Delsarte–Yudin and Cohn–Woo three-point bounds for 26 particles on the sphere S¹¹ with the Riesz repulsion 1/r⁸

N = 26 classical particles lie on the unit sphere in ℝ¹², and r is the chord between two. The energy E sums 1/r⁸ over all 325 pairs, and E₀ is its minimum.

Bounds are rounded outwards (lower ones down, upper ones up). The percentages that pairs and triples leave or close come from the printed bounds.

With t = x·y = 1 − r²/2, a pair has f(t) = 1/(2 − 2t)⁴. The zonal polynomials of S¹¹ are P₁ = t, P₂ = (12t² − 1)/11, P₃ = (14t³ − 3t)/11, P₄ = (224t⁴ − 84t² + 3)/143, … By the addition theorem, each structure factor S_k = 1 + (1/13) Σ_pairs P_k(t) is a sum of squares. For h = Σ c_k P_k,
E = 338 c₀ − 13 h(1) + Σ_pairs (f − h) + 13 Σ_(k≥1) c_k S_k,
so E₀ ≥ 338 c₀ − 13 h(1) if h ≤ f and c₁, c₂, … ≥ 0.

Where should h touch f? The uniform moments are ⟨t^j⟩ = 0, 1/12, 0, 1/56, … If S₁ to S_m vanished, a particle's 25 partners would have Σ t^j = 26⟨t^j⟩ − 1 = −1, 7/6, −1, −15/28, … up to j = m. Rule m, the Gauss or Radau quadrature for these sums, puts w partners at each root t of a polynomial. As f's derivatives are nonnegative, its Hermite interpolant there is an h ≤ f. Each has c_k ≥ 0, and proves E₀ ≥ 13 Σ w f. The last column is the rule's own 1 + Σ w P_(m+1)(t), which no real configuration can make negative. All entries are calculated from the unrounded t and w.
m | polynomial | t (w) | f(t) | lower bound | S_(m+1)
1 | 25t + 1 | −1/25 (25) | 0.05343 | 17.36 | −1.2
2 | (t + 1)(144t − 1) | −1 (1.17), 0.007 (23.83) | 0.003906, 0.06427 | 19.972 | −0.21
3 | 78t² + 66t − 1 | −0.861 (1.57), 0.015 (23.43) | 0.005210, 0.06637 | 20.323 | 2.2
At m = 4, the rule has a root outside (−1, 1). Rule 3 has S₅ = 0.52, S₆ = 1.2, S₇ = 0.75, S₈ = 1.2, S₉ = 0.95, and nothing negative up to k = 16, so by duality those degrees add nothing.

For an explicit h of degree 3, round the nodes to −0.9, −0.9, 0, 0 (doubled where h is tangent). Calculated unrounded and shown to 5 decimals, f's divided differences are
order 0: 0.0048, 0.0048, 0.0625, 0.0625
order 1: 0.0101, 0.06412, 0.25
order 2: 0.06002, 0.20654
order 3: 0.1628
h = 0.0048 + 0.0101(t + 0.9) + 0.06002(t + 0.9)² + 0.1628(t + 0.9)²t
= 0.0625 + 0.25t + 0.35305t² + 0.1628t³
= 0.09192 + 0.28488 P₁ + 0.32363 P₂ + 0.12791 P₃.
Here f − h = (t + 0.9)²t² f⁽⁴⁾(ξ)/24 ≥ 0, h(1) = 0.828 and E₀ ≥ 20.30.

Could real particles follow rule 3? Call its shells A, B. The polynomials ℓ_a = Σ ℓ_ak P_k that are 1 on shell a and 0 on the others are 0.017 − 1.1416 P₁, 0.983 + 1.1416 P₁. Sums of their products would be uniform averages, so a pair in shell c, at t, would carry 26 Σ ℓ_ak ℓ_bk P_k(t)/n_k − ℓ_a(1)δ_bc − ℓ_b(1)δ_ac triangles with the other sides a and b, where n_k = 1, 12 counts harmonics. The table uses the unrounded t and ℓ.
ab on c | Gram determinant | count
AA on A | −2.501 | −0.175
AB on A | −0.461 | 0.741
BB on A | 0.258 | 22.692
AA on B | −0.461 | 0.05
AB on B | 0.258 | 1.517
BB on B | 0.999 | 20.916
The count is negative for AA on A. The count is positive, although a negative determinant forbids the triangle, for AB on A and AA on B. About one particle, each of its B partners would see others at azimuthal cosines −0.861 (×1.517), 0.015 (×20.916), so (from the unrounded values) their structure factors on S¹⁰ would start 0, 0, 0.04, 2.18, 0.56, 1.14.

For three distinct particles x, y, z let u = x·y, v = x·z, p = y·z − uv and q = (1 − u²)(1 − v²). The zonal polynomials of the azimuths about x become Q₀ = 1, Q₁ = p, Q₂ = (11p² − q)/10, Q₃ = (13p³ − 3pq)/10, Q₄ = (65p⁴ − 26p²q + q²)/40, Q₅ = (17p⁵ − 10p³q + pq²)/8, … Averaged over triples, M_k[i, j] = 24⟨u^i v^j Q_k⟩ + ⟨u^(i+j) (1 − u²)^k⟩ is positive semidefinite, by the same addition theorem, and the Gram determinant requires q ≥ p². A semidefinite program adds this up to total degree D, and interval arithmetic verifies its bound.
D | moments | nearest shells t (w) with w > 0.06, uncertified | lower bound | seconds
6 | 22 | −1 (0.6), −0.73 (1), 0.01 (21.5), 0.12 (1.9) | 20.509 | 0.2
8 | 40 | −1 (0.2), −0.88 (1.1), −0.27 (1.4), 0.02 (22.1), 0.3 (0.2) | 20.790 | 0.2
10 | 66 | …, −0.79 (0.5), −0.61 (0.3), −0.08 (7.2), 0.05 (16.3), 0.33 (0.1) | 20.8559 | 0.6
12 | 101 | …, −0.89 (0.2), −0.68 (0.7), −0.32 (0.3), −0.01 (18.2), 0.12 (5) | 20.9005 | 3.5
14 | 146 | −1 (0.6), −0.68 (1), −0.05 (6.7), 0.02 (14.7), 0.16 (2) | 20.9106 | 6.0
16 | 203 | −1 (0.6), −0.68 (0.9), −0.01 (16.3), 0.05 (5.3), 0.16 (1.7) | 20.9108 | 28
At D = 16 the partners aren't all resolved into sharp shells. Each t is a group's mean, and the rms spread about the means is 0.02.

The best of 1000 numerical descents has, numerically, the same distances around every particle. Its pairs lie at t = −1 (×13), −1/12 (×156), 1/12 (×156), where f = 0.003906, 0.04538, 0.08852. Its verified energy gives 20.9108 ≤ E₀ ≤ 20.9385. Pairs alone leave 2.9% of the upper bound. Triples close 30.2% of that at D = 6, 75.9% at D = 8, 86.6% at D = 10, 93.8% at D = 12, 95.5% at D = 14 and 95.5% at D = 16, leaving 0.13%.

At D = 8 the gain over pairs (uncertified) falls to 42% without M₀, 30% without M₁ and 80% without M₂. It stays above 95% without any one of q ≥ p², M₃ and M₄. At D = 16, S₁ to S₅ are 0, 0.0064, 0.068, 2.2, 0.36 in the relaxed optimum (where 0 means under 10⁻⁴) and 0, 0, 0, 2.4, 0 in the trial. On the trial, the certificate's slack comes from penalized triangles (63%), M₃ (21%), M₀ (16%) and smaller terms (under 1%). No pair's slack can exceed the gap, so interval bounds on it show that a ground state has every r in [0.76, 0.84] or [0.98, 2].